Proving Temple's hypothesis for ¹Σg⁺, ³Σu⁺ and ¹Σu⁺ in two electrons on two charges 5/4 at R = 3 bohr

Two electrons move in the continuum around fixed point charges: X(1) and X(2) are a distance R apart, where R = 3. In atomic units Ĥ = h₁ + h₂ + 1/r₁₂, with h = −∇²/2 − (5/4)/r_X(1) − (5/4)/r_X(2). Energies omit the Coulomb energy among the centres, (25/16)/3 ≈ 0.521. The point group is D∞h, of whose rotations about the z axis only multiples of 45° are used to sort the states. In each of the sectors ¹Σg⁺ (totally symmetric), ³Σu⁺ (transforming like z) and ¹Σu⁺, the levels are E₀ ≤ E₁ ≤ …, with each multiplet counted once. How much repulsion must a bound on E₁ keep for Temple's inequality to bound E₀?

Bounds are rounded outwards (lower ones and ρ down, upper ones up). Gaps and widths come from the printed numbers, and the gaps are rounded up.

For a normalized ψ of K symmetrized correlated Gaussians, λ = ⟨Ĥ⟩ is an upper bound and r = (Ĥ − λ)ψ is the residual. If λ < ρ ≤ E₁, then (Ĥ − E₀)(Ĥ − ρ) ≥ 0, which gives Temple's E₀ ≥ λ − ‖r‖²/(ρ − λ). Even with half its kinetic energy, h is certified to stay above −2.2. So with T the electrons' kinetic energy and any s > 0, Ĥ + c ≥ (T + s)/2 for c = 4.4 + s/2. Dividing the product by Ĥ + c discounts the residual's short wavelengths, and gives the weighted bound E₀ ≥ λ − μ(ρ + c)/(ρ − λ) for a certified μ ≥ 2⟨r|(T + s)⁻¹|r⟩. Both norms are rounded up far enough to cover the rounding of λ.

The states of h below −0.159 are counted by the eigenvalues above 1 of its Birman–Schwinger kernel. Expanding that in 1300 Sturmians, with a bound on the rest, shows that eigenvalue number 30 is at most 0.962, so there are only 29: 5×σg + 4×σu + 4×πu + 2×πg + 2×δg + δu + φu. Gaussian orbitals |i⟩ approximate those, and 2×σg + πg + σu + πu more, marked °, allow for correlation. Bounds on their residuals prove h ≥ Σ eᵢ|i⟩⟨i| − 0.159(1 − P), where P projects on all 36. These are the main ones used below, with their radius about the centre of charge and their e:

orbital | √⟨r²⟩ | e
1σg | 1.80 | −1.2814
1σu | 2.05 | −1.0926
2σg | 4.38 | −0.4615
3σg | 3.4 | −0.4359
2σu | 5.1 | −0.3866
3σu | 9.4 | −0.2069
4σu | 7.1 | −0.2054
5σu° | 4.9 | −0.0347

Without repulsion a configuration has its bare energy, the sum of its e. A state with an electron outside P is only known to lie above −1.2814 − 0.159 = −1.4404, a ceiling on every bound from these orbitals. Bazley's projection restores part of the repulsion: by Cauchy–Schwarz, 1/r₁₂ is at least the operator that is (Q r₁₂ Q)⁻¹ on a set Q of configurations and 0 elsewhere, so that replacement lowers every level. A bound is set either by an eigenvalue of the matrix inside Q or by something left outside. Q starts from the lowest two configurations. Each later step adds the lowest one outside if that holds the bound down, and otherwise the one that gains most at that step. The first few give a certificate: with their bare energies D on a diagonal and a rounded matrix M ≥ Q r₁₂ Q, completing squares in D + M⁻¹ − x leaves as many negative ones as there are eigenvalues below x. That is done with the exact M⁻¹ and shown rounded, without terms under 0.0005, and rounding M and x can leave it a little below the table's row for the same configurations. The conclusions use each table's last row, and not these short certificates. Each table also shows how far below λ the two bounds on E₀ fall with that ρ, rounded up.

¹Σg⁺ has 7·8/2 (σg⊗σg) + 5·6/2 (σu⊗σu) + 5·6/2 (πu⊗πu) + 3·4/2 (πg⊗πg) + 2·3/2 (δg⊗δg) + 1·2/2 (δu⊗δu) + 1·2/2 (φu⊗φu) = 69 configurations. With K = 128 (13 s), λ = −2.10612016, ‖r‖² = 0.0138, s = 1, c = 4.9 and μ = 6.05×10⁻⁷.

added to Q | its bare energy | ρ set by | ρ | ρ − λ | Temple gap | weighted gap
nothing |  | (1σu)² | −2.186 | −0.07987984 | no bound | no bound
(1σg)² | −1.2814 − 1.2814 = −2.5628 | Q's matrix | −2.130 | −0.02387984 | no bound | no bound
(1σu)² | −1.0926 − 1.0926 = −2.1852 | 1σg 2σg | −1.743 | 0.36312016 | 0.0381 | 0.00000526
1σg 2σg | −1.2814 − 0.4615 = −1.7429 | 1σg 3σg | −1.718 | 0.38812016 | 0.0356 | 0.00000497
1σg 3σg | −1.2814 − 0.4359 = −1.7173 | Q's matrix | −1.699 | 0.40712016 | 0.0339 | 0.00000476
1σu 2σu | −1.0926 − 0.3866 = −1.4792 | Q's matrix | −1.694 | 0.41212016 | 0.0335 | 0.00000471
1σu 5σu° | −1.0926 − 0.0347 = −1.1273 | Q's matrix | −1.688 | 0.41812016 | 0.0331 | 0.00000465
all 69 |  | Q's matrix | −1.659 | 0.44712016 | 0.0309 | 0.00000439

In this order it takes two configurations to lift ρ above λ. For the first three, with x = −1.702:

rows of M | rows of M⁻¹, to four decimals | diagonal of D + M⁻¹ − x
2.32  −0.78  −0.50 | 0.4906  0.1446  0.0506 | −0.3702
−0.78  2.59  0.16 | 0.1446  0.4296  0.0008 | −0.0536
−0.50  0.16  4.39 | 0.0506  0.0008  0.2335 | 0.1926

The quadratic form is about −0.370(v₁ − 0.391v₂ − 0.137v₃)² + 0.200(v₃ + 0.103v₂)² + 0.0008v₂². Outside Q nothing is below 1σg 3σg at −1.7173, so E₁ ≥ −1.7173.

³Σu⁺ has 7·5 (σg⊗σu) + 5·3 (πu⊗πg) + 2·1 (δg⊗δu) = 52 configurations. With K = 128 (14 s), λ = −2.04305491, ‖r‖² = 0.0121, s = 1, c = 4.9 and μ = 2.67×10⁻⁷.

added to Q | its bare energy | ρ set by | ρ | ρ − λ | Temple gap | weighted gap
nothing |  | 1σg 2σu | −1.668 | 0.37505491 | 0.0323 | 0.00000231
1σg 1σu | −1.2814 − 1.0926 = −2.3740 | 1σg 2σu | −1.668 | 0.37505491 | 0.0323 | 0.00000231
1σg 2σu | −1.2814 − 0.3866 = −1.6680 | 1σu 2σg | −1.555 | 0.48805491 | 0.0248 | 0.00000183
1σu 2σg | −1.0926 − 0.4615 = −1.5541 | 1σu 3σg | −1.529 | 0.51405491 | 0.0236 | 0.00000176
1σu 3σg | −1.0926 − 0.4359 = −1.5285 | 1σg 3σu | −1.489 | 0.55405491 | 0.0219 | 0.00000165
1σg 3σu | −1.2814 − 0.2069 = −1.4883 | 1σg 4σu | −1.487 | 0.55605491 | 0.0218 | 0.00000164
1σg 4σu | −1.2814 − 0.2054 = −1.4868 | Q's matrix | −1.471 | 0.57205491 | 0.0212 | 0.00000161
all 52 |  | Q's matrix | −1.466 | 0.57705491 | 0.0210 | 0.00000159

Dropping the repulsion already gives ρ > λ. For the first three, with x = −1.47:

rows of M | rows of M⁻¹, to four decimals | diagonal of D + M⁻¹ − x
3.25  −0.36  0.44 | 0.3134  0.0183  −0.0272 | −0.5906
−0.36  5.03  −0.77 | 0.0183  0.2051  0.0329 | 0.0071
0.44  −0.77  4.56 | −0.0272  0.0329  0.2275 | 0.1434

The quadratic form is about −0.591(v₁ − 0.031v₂ + 0.046v₃)² + 0.145(v₃ + 0.222v₂)² + 0.0006v₂². Outside Q nothing is below 1σu 3σg at −1.5285, so E₁ ≥ −1.5285.

¹Σu⁺ has 7·5 (σg⊗σu) + 5·3 (πu⊗πg) + 2·1 (δg⊗δu) = 52 configurations. With K = 256 (51 s), λ = −1.70060458, ‖r‖² = 0.00774, s = 1, c = 4.9 and μ = 3.51×10⁻⁷.

added to Q | its bare energy | ρ set by | ρ | ρ − λ | Temple gap | weighted gap
nothing |  | 1σg 2σu | −1.668 | 0.03260458 | 0.238 | 0.00003480
1σg 1σu | −1.2814 − 1.0926 = −2.3740 | 1σg 2σu | −1.668 | 0.03260458 | 0.238 | 0.00003480
1σg 2σu | −1.2814 − 0.3866 = −1.6680 | 1σu 2σg | −1.555 | 0.14560458 | 0.0532 | 0.00000807
1σu 2σg | −1.0926 − 0.4615 = −1.5541 | 1σu 3σg | −1.529 | 0.17160458 | 0.0452 | 0.00000690
1σu 3σg | −1.0926 − 0.4359 = −1.5285 | 1σg 3σu | −1.489 | 0.21160458 | 0.0366 | 0.00000566
1σg 3σu | −1.2814 − 0.2069 = −1.4883 | 1σg 4σu | −1.487 | 0.21360458 | 0.0363 | 0.00000561
1σg 4σu | −1.2814 − 0.2054 = −1.4868 | Q's matrix | −1.465 | 0.23560458 | 0.0329 | 0.00000512
all 52 |  | Q's matrix | −1.459 | 0.24160458 | 0.0321 | 0.00000500

Dropping the repulsion already gives ρ > λ. For the first three, with x = −1.464:

rows of M | rows of M⁻¹, to four decimals | diagonal of D + M⁻¹ − x
1.681  −0.398  −0.213 | 0.6131  0.0556  0.0398 | −0.2969
−0.398  4.993  −0.844 | 0.0556  0.2119  0.0427 | 0.0079
−0.213  −0.844  4.462 | 0.0398  0.0427  0.2341 | 0.1440

The quadratic form is about −0.297(v₁ − 0.187v₂ − 0.134v₃)² + 0.149(v₃ + 0.336v₂)² + 0.0015v₂². Outside Q nothing is below 1σu 3σg at −1.5285, so E₁ ≥ −1.5285.

Below, E₀ is enclosed by λ and the smallest gap. Separate Ritz calculations bound E₁ from above. The width of E₀'s enclosure is given relative to the ionization energy (the ion's ground energy, from a separate trial function, less this level's upper bound: −1.281 + 2.106 = 0.825 for ¹Σg⁺, −1.281 + 2.043 = 0.762 for ³Σu⁺, −1.281 + 1.700 = 0.419 for ¹Σu⁺).

sector | leading configurations of E₀ → E₁ (uncertified) | E₀ | width | E₁ | E₁ − E₀
¹Σg⁺ | (1σg)² (81%) → (1σu)² (66%) | [−2.10612455, −2.10612016] | 0.00053% | [−1.659, −1.626] | [0.447, 0.481]
³Σu⁺ | 1σg 1σu (98%) → 1σg 2σu (82%) | [−2.04305650, −2.04305491] | 0.00021% | [−1.466, −1.461] | [0.577, 0.583]
¹Σu⁺ | 1σg 1σu (84%) → 1σg 2σu (66%) | [−1.70060958, −1.70060458] | 0.0012% | [−1.459, −1.451] | [0.241, 0.250]

The second Ritz value of ψ's Gaussians, −1.446 in ³Σu⁺, is above E₁ and would be a false ρ. The lowest triplet is ³Σu⁺, as the same methods give ³Πu ≥ −1.5457, ³Σg⁺ ≥ −1.5140 and at least −1.4404 in every other sector.